Band bottom of a tetragonal array of quantum dots with space group P4₂

A particle in the infinite continuum has H = −∇²/(4π²) + V. The cell is spanned by perpendicular vectors of lengths 1, 1 and 0.8. With centres in fractional coordinates, V = −20 in cubes of side 0.1 (parallel to the axes) centred at (0.15, 3/4, 5/8), (1/4, 0.15, 1/8), (3/4, 0.85, 1/8) and (0.85, 1/4, 5/8); V = −40 in cubes of side 0.22 (parallel to the axes) centred at (1/4, 0.7, 0.2), (0.3, 1/4, 0.7), (0.7, 3/4, 0.7) and (3/4, 0.3, 0.2); and V = 0 elsewhere. Bound its least energy E₀.

Bounds are rounded outwards (lower ones down, upper ones up), and each term in a sum's upper bound is rounded up. Percentage widths come from the printed numbers.

The cubes fill f = 4×0.1³/0.8 ≈ 0.005000 and 4×0.22³/0.8 ≈ 0.05324 of the cell. So ⟨V⟩ ≈ −2.2296, its variance is σ² ≈ 82.21, and −40 ≤ E₀ ≤ −2.22. Wave vectors are listed in the reciprocal basis, so exp(2πi G·r) is periodic for integers G = (h, j, l), and |G|² = h² + j² + 1.5625l². The ground state is periodic, and every wave but the constant has kinetic energy t = |G|² ≥ 1. Temple's bound fails, since 1 − 40 doesn't exceed ⟨V⟩. Capping all those t at 1 lowers H to 1 + V minus the projector on the constant. So E is a lower bound if 1 + V − E is positive, with harmonic mean at least 1. At E = −39.06 that mean is 1/(0.005/20.06 + 0.05324/0.06 + 0.94176/40.06) ≈ 1.098.

The Fourier coefficients are V(G) = Σ V f F S, where F is the product of sin x/x at x = π × side × each Cartesian component of G, and S is the mean of exp(−2πi G·r) over the centres. Let w sum |V(G)|² over a set of equivalent G, so that by Parseval the w total σ². Among the first shells, it vanishes for (0, 0, 1) and (1, 1, 0). Off the constant, H ≥ t − 40, so by the Schur complement any E below −39 with Σ w/(t − 40 − E) ≤ ⟨V⟩ − E is a lower bound. Try E = −39.03, with F and w calculated from unrounded values:

G | count | t | F | S | w | w/(t − 0.97) ≤
(1, 0, 0) | 4 | 1 | 0.984, 0.922 | 0.294, −0.155 | 0.30152 | 10.051
(1, 0, 1) | 8 | 2.5625 | 0.959, 0.812 | −0.208 + 0.208i, 0.048 − 0.147i | 0.470 | 0.296
(1, 1, 1) | 8 | 3.5625 | 0.943, 0.749 | −0.572 + 0.572i, 0.294 − 0.905i | 16.79 | 6.477
(2, 0, 0) | 4 | 4 | 0.935, 0.711 | −0.655, −0.905 | 8.180 | 2.700
(2, 1, 0) | 4 | 5 | 0.920, 0.655 | 0.182, 0.448 | 1.65 | 0.410
(1, 2, 0) | 4 | 5 | 0.920, 0.655 | −0.769, −0.139 | 0.282 | 0.070

The remaining 54.54, or 66% of σ², has t ≥ 5.5625 and adds at most 11.876. The total, 31.880, is under ⟨V⟩ − E ≥ 36.800, so E₀ ≥ −39.03, which beats −39.06.

Now keep all waves below t = Λ, and write [g] for a function's matrix in them. Schur's bound subtracts ([V²] − [V]²)/(Λ − 40 − E) from [V]. Capping the kinetic energy at Λ replaces [V] by [1/(Λ + V − E)]⁻¹ − Λ + E, since a positive g is at least [1/g]⁻¹. Either way, E is a lower bound if t plus that matrix has no eigenvalue below E.

waves | Λ | Ritz (upper) | Schur | capped | width/(⟨V⟩ − E₀) | time
1 | 1 | −2.22 | −41.12 | −39.06 | 135% | 4 ms
19 | 3.56 | −7.58 | −44.27 | −36.86 | 108% | 7 ms
47 | 6.25 | −12.93 | −45.51 | −35.04 | 81% | 12 ms
153 | 13 | −22.70 | −43.16 | −32.50 | 36% | 0.1 s
395 | 24.25 | −28.32 | −35.25 | −31.08 | 10% | 0.7 s
1011 | 45 | −29.45 | −31.24 | −30.40 | 3.5% | 10 s

So −30.40 ≤ E₀ ≤ −29.45. The table's percentages take ⟨V⟩ − E₀ as 27.2204. From 153 waves on, the width falls about as Λ^−1.9. The Ritz state has kinetic energy 8.1, and 0.00056% and 94% of its weight in the two sets of cubes, which fill 0.50% and 5.3%.

Second-order perturbation theory has Σw/t ≈ 0.302 + 0.183 + 4.713 + 2.045 + 0.330 + 0.056, plus at most 9.805. Its energy, in [−19.67, −9.85], is provably too high.

At other strengths:

V scaled by | ⟨V⟩ | capped, one wave | E₀ from 395 waves
−1 | 2.23 | 0.05 | [0.38, 0.49]
0.25 | −0.56 | −9.06 | [−3.49, −3.14]
1 | −2.23 | −39.06 | [−31.08, −28.32]
4 | −8.92 | −159.06 | [−151, −136]